Building the Kantorovich potential of four electrons on 10 sites of a body-centred cubic lattice

A finite lattice model has four electrons, at most one per site. With coordinates in units of 1/√3, the sites are A (0,1,0), B (2,1,0), C (1,0,1), D (1,2,1), E (3,2,1), F (0,1,2), G (2,1,2), H (2,3,2), J (1,2,3), K (3,2,3). The Coulomb pair energy 100/r is rounded to w = 100, 87, 61, 52, 50, 40 at squared distances r² = 1, 4/3, 8/3, 11/3, 4, 19/3. The mean occupations are ρ = A 0.3, B 0.5, C 0.15, D 0.55, E 0.45, F 0.3, G 0.5, H 0.2, J 0.6, K 0.45. A plan is a mixture of configurations (lists of occupied sites) with these means, and V is the least mean repulsion of any plan. No quantum state with these occupations has less.

The pair energies are
   B   C   D   E   F   G   H   J   K
A 87 100 100  52  87  61  50  52  40
B    100 100 100  61  87  61  52  52
C         87  61 100 100  52  61  50
D             87 100 100 100  87  61
E                 52 100 100  61  87
F                     87  61 100  52
G                         87 100 100
H                            100 100
J                                 87

Given any potential u on the sites, call a configuration's repulsion minus its sum of u its net energy. If c is the lowest of the 210 net energies, averaging gives V ≥ c + Σ u_i ρ_i. Start from the Hartree potential Σ_{j≠i} w_ij ρ_j, rounded: u = A 253, B 270, C 305, D 312, E 284, F 289, G 325, H 320, J 265, K 256. The lowest is CEFH, with c = 426 − 305 − 284 − 289 − 320 = −772, so V ≥ −772 + 1143.45 = 371.45.

If every lowest configuration has at most k electrons in a set S, but ρ(S) > k, raising u on S by δ gains δ(ρ(S) − k), until a fuller configuration ties. Each step scans many sets for an S with a large gain. It lists the configurations that are lowest, then one that ties with them soonest and its present net energy.
1. S = ABDEJK has ρ = 2.85 but gets 1 from CEFH. BFHK has 2 there, at 387 − 270 − 289 − 320 − 256 = −748, so δ = 24. Now u = (277, 294, 305, 336, 308, 289, 325, 320, 289, 280), c = −796, V ≥ 415.85.
2. S = ABDGJK has ρ = 2.9 but gets at most 2 from BFHK, CDEK, CEFH. ABGH has 3 there, at 433 − 277 − 294 − 325 − 320 = −783, so δ = 13. Now u = (290, 307, 305, 349, 308, 289, 338, 320, 302, 293), c = −822, V ≥ 427.55.
3. S = BDFGJ has ρ = 2.45 but gets at most 2 from ABGH, ABJK, BFHK, CDEK. BDFK has 3 there, at 426 − 307 − 349 − 289 − 293 = −812, so δ = 10. Now u = (290, 317, 305, 359, 308, 299, 348, 320, 312, 293), c = −842, V ≥ 432.05.
4. S = EGK has ρ = 1.4 but gets 1 from ABGH, ABJK, BDFK, BDJK, BFHK. AEGJ has 2 there, at 426 − 290 − 308 − 348 − 312 = −832, so δ = 10. Now u = (290, 317, 305, 359, 318, 299, 358, 320, 312, 303), c = −852, V ≥ 436.05.
5. S = CDFGHJ has ρ = 2.3 but gets at most 2 from ABGH, ABJK, AEGJ, BDFK, BDJK, BFHK, CDEK. BFGH has 3 there, at 444 − 317 − 299 − 358 − 320 = −850, so δ = 2. Now u = (290, 317, 307, 361, 318, 301, 360, 322, 314, 303), c = −856, V ≥ 436.65.
6. S = DEFGHJK has ρ = 3.05 but gets at most 3 from ABGH, AEGJ, BDFK, BDJK, BFGH, BFHK, CDEJ, CDEK. DEFK has 4 there, at 439 − 361 − 318 − 301 − 303 = −844, so δ = 12. Now u = (290, 317, 307, 373, 330, 313, 372, 334, 326, 315), c = −892, V ≥ 437.25.
7. S = DG has ρ = 1.05 but gets at most 1 from AEGJ, BDFK, BDJK, BFGH, BFHK, CDEJ, CDEK, DEFK. ADGK has 2 there, at 462 − 290 − 373 − 372 − 315 = −888, so δ = 4. Now u = (290, 317, 307, 377, 330, 313, 376, 334, 326, 315), c = −896, V ≥ 437.45.

The lowest configurations can now be mixed into ρ, and such a plan attains the bound:
probability | configuration | repulsion | sum of u
0.25 | AEGJ | 52 + 61 + 52 + 100 + 61 + 100 = 426 | 1322
0.25 | BDJK | 100 + 52 + 52 + 87 + 61 + 87 = 439 | 1335
0.2 | BFGH | 61 + 87 + 61 + 87 + 61 + 87 = 444 | 1340
0.1 | CDEJ | 87 + 61 + 61 + 87 + 87 + 61 = 444 | 1340
0.05 | ADGK | 100 + 61 + 40 + 100 + 61 + 100 = 462 | 1358
0.05 | BDFK | 100 + 61 + 52 + 100 + 61 + 52 = 426 | 1322
0.05 | CDEK | 87 + 61 + 50 + 87 + 61 + 87 = 433 | 1329
0.05 | DEFK | 87 + 100 + 61 + 52 + 87 + 52 = 439 | 1335
Hence V = 0.25·426 + 0.25·439 + 0.2·444 + 0.1·444 + 0.05·462 + 0.05·426 + 0.05·433 + 0.05·439 = 437.45, which is 134.25 below the mean field, Σ_{i<j} w_ij ρ_i ρ_j ≈ 571.7. Relative to that 134.25, the gap was 49% initially, 7.4% after step 2, 1.0% after step 4 and 0.15% after step 6.